The second gap of the optical superlattice −3 cos 2x + 4 cos 4x − 2.5 cos 6x − 5 cos 8x

An atom on the infinite line has H = −d²/dx² + V with V = −3 cos 2x + 4 cos 4x − 2.5 cos 6x − 5 cos 8x, of period π, in recoil units. Bound the gap between bands 2 and 3.

Bounds are rounded outwards (lower ones down, upper ones up). Percentages, and bounds on the gap for this V, come from the printed numbers.

V is even, so by Floquet theory gap n lies between the levels aₙ and bₙ that grow out of cos nx and sin nx. Here they are a₂ and b₂, of period π. Subdividing the period proves V ≥ v = −9.11, against −14.5 from the amplitudes alone.

a₂ is the second level among 1, cos 2x, cos 4x, …, where
V × 1 = −3 cos 2x + 4 cos 4x − 2.5 cos 6x − 5 cos 8x
V cos 2x = −1.5 + 2 cos 2x − 2.75 cos 4x − 0.5 cos 6x − 1.25 cos 8x − 2.5 cos 10x
V cos 4x = 2 − 2.75 cos 2x − 2.5 cos 4x − 1.5 cos 6x + 2 cos 8x − 1.25 cos 10x − 2.5 cos 12x
Twice the mean of f(H − E)g, for f and g up to cos 4x, is the matrix

  [−2E, −3, 4]
  [−3, 6 − E, −2.75]
  [4, −2.75, 13.5 − E]

At E = 5.3 its pivots in Gaussian elimination (exact in sign) are −10.6, 1.55 and −0.0194. As two are negative, min–max gives a₂ < 5.3. On the omitted waves H − E ≥ q² + v − E, where q ≥ 6 is the wave number. So the Schur complement is at least the matrix minus Σ uuᵀ/(q² + v − E), with u each wave's column of couplings. For the lower bound take E = 5.17:

omitted | u | denominator
cos 6x | (−2.5, −0.5, −1.5) | 36 − 9.11 − 5.17 = 21.72
cos 8x | (−5, −1.25, 2) | 64 − 9.11 − 5.17 = 49.72
cos 10x | (0, −2.5, −1.25) | 100 − 9.11 − 5.17 = 85.72
cos 12x | (0, 0, −2.5) | 144 − 9.11 − 5.17 = 129.72

The entries that change are
(1, 1): −10.34 − 6.25/21.72 − 25/49.72 ≈ −11.13057
(1, 2): −3 − 1.25/21.72 − 6.25/49.72 ≈ −3.18325
(1, 3): 4 − 3.75/21.72 + 10/49.72 ≈ 4.02847
(2, 2): 0.83 − 0.25/21.72 − 1.5625/49.72 − 6.25/85.72 ≈ 0.71415
(2, 3): −2.75 − 0.75/21.72 + 2.5/49.72 − 3.125/85.72 ≈ −2.77070
(3, 3): 8.33 − 2.25/21.72 − 4/49.72 − 1.5625/85.72 − 6.25/129.72 ≈ 8.07955

The pivots become −11.1, 1.62 and 0.0650. As only one is negative, a₂ ≥ 5.17.

b₂ is the lowest level among sin 2x, sin 4x, sin 6x, …, where
V sin 2x = −2 sin 2x − 0.25 sin 4x + 4.5 sin 6x − 1.25 sin 8x − 2.5 sin 10x
V sin 4x = −0.25 sin 2x + 2.5 sin 4x − 1.5 sin 6x + 2 sin 8x − 1.25 sin 10x − 2.5 sin 12x
V sin 6x = 4.5 sin 2x − 1.5 sin 4x − 1.5 sin 8x + 2 sin 10x − 1.25 sin 12x − 2.5 sin 14x
Up to sin 6x the matrix is

  [2 − E, −0.25, 4.5]
  [−0.25, 18.5 − E, −1.5]
  [4.5, −1.5, 36 − E]

At E = 1.42 its pivots are 0.580, 17.0 and −0.345. As one is negative, b₂ < 1.42. For the lower bound take E = 1.3:

omitted | u | denominator
sin 8x | (−1.25, 2, −1.5) | 64 − 9.11 − 1.3 = 53.59
sin 10x | (−2.5, −1.25, 2) | 100 − 9.11 − 1.3 = 89.59
sin 12x | (0, −2.5, −1.25) | 144 − 9.11 − 1.3 = 133.59
sin 14x | (0, 0, −2.5) | 196 − 9.11 − 1.3 = 185.59

The entries that change are
(1, 1): 0.7 − 1.5625/53.59 − 6.25/89.59 ≈ 0.60108
(1, 2): −0.25 + 2.5/53.59 − 3.125/89.59 ≈ −0.23823
(1, 3): 4.5 − 1.875/53.59 + 5/89.59 ≈ 4.52082
(2, 2): 17.2 − 4/53.59 − 1.5625/89.59 − 6.25/133.59 ≈ 17.06113
(2, 3): −1.5 + 3/53.59 + 2.5/89.59 − 3.125/133.59 ≈ −1.43951
(3, 3): 34.7 − 2.25/53.59 − 4/89.59 − 1.5625/133.59 − 6.25/185.59 ≈ 34.56799

The pivots become 0.601, 17.0 and 0.559. As none is negative, b₂ ≥ 1.3.

So 3.75 ≤ a₂ − b₂ ≤ 4. With other numbers of waves in each sector:

waves | b₂ | a₂ | uncertainty/gap | time
2 | [1.11, 2.00] | [3.5, 6.7] | 105% | 3 ms
3 | [1.30, 1.42] | [5.17, 5.30] | 6.4% | 2 ms
4 | [1.310, 1.397] | [5.188, 5.282] | 4.7% | 2 ms
5 | [1.31862, 1.31952] | [5.188, 5.281] | 2.4% | 3 ms
6 | [1.31862, 1.31937] | [5.1963, 5.2042] | 0.22% | 3 ms
7 | [1.318657, 1.318700] | [5.196900, 5.196923] | 0.0017% | 3 ms
8 | [1.318658, 1.318676] | [5.196900, 5.196923] | 0.0011% | 3 ms
9 | [1.31865902, 1.31865915] | [5.196900, 5.196922] | 0.00057% | 2 ms

The gap therefore lies in [3.87824085, 3.87826298].

Perturbatively, a₂ − b₂ is about twice the amplitude for scattering from wave number −2 to 2. Keeping only forward steps:
−2 → 0 → 2: (−1.5)×(−1.5)/4 ≈ 0.563
−2 → 2: 2
Twice their sum is about 5.13, which is 1.32 times the true value.

Changing one amplitude:

amplitude of cos 8x | a₂ − b₂
5 | [3.20, 3.21]
0 | [3.60, 3.61]
−2.5 | [3.76, 3.77]
−5 | [3.87, 3.88]
−10 | [3.97, 3.98]
−15 | [3.91, 3.92]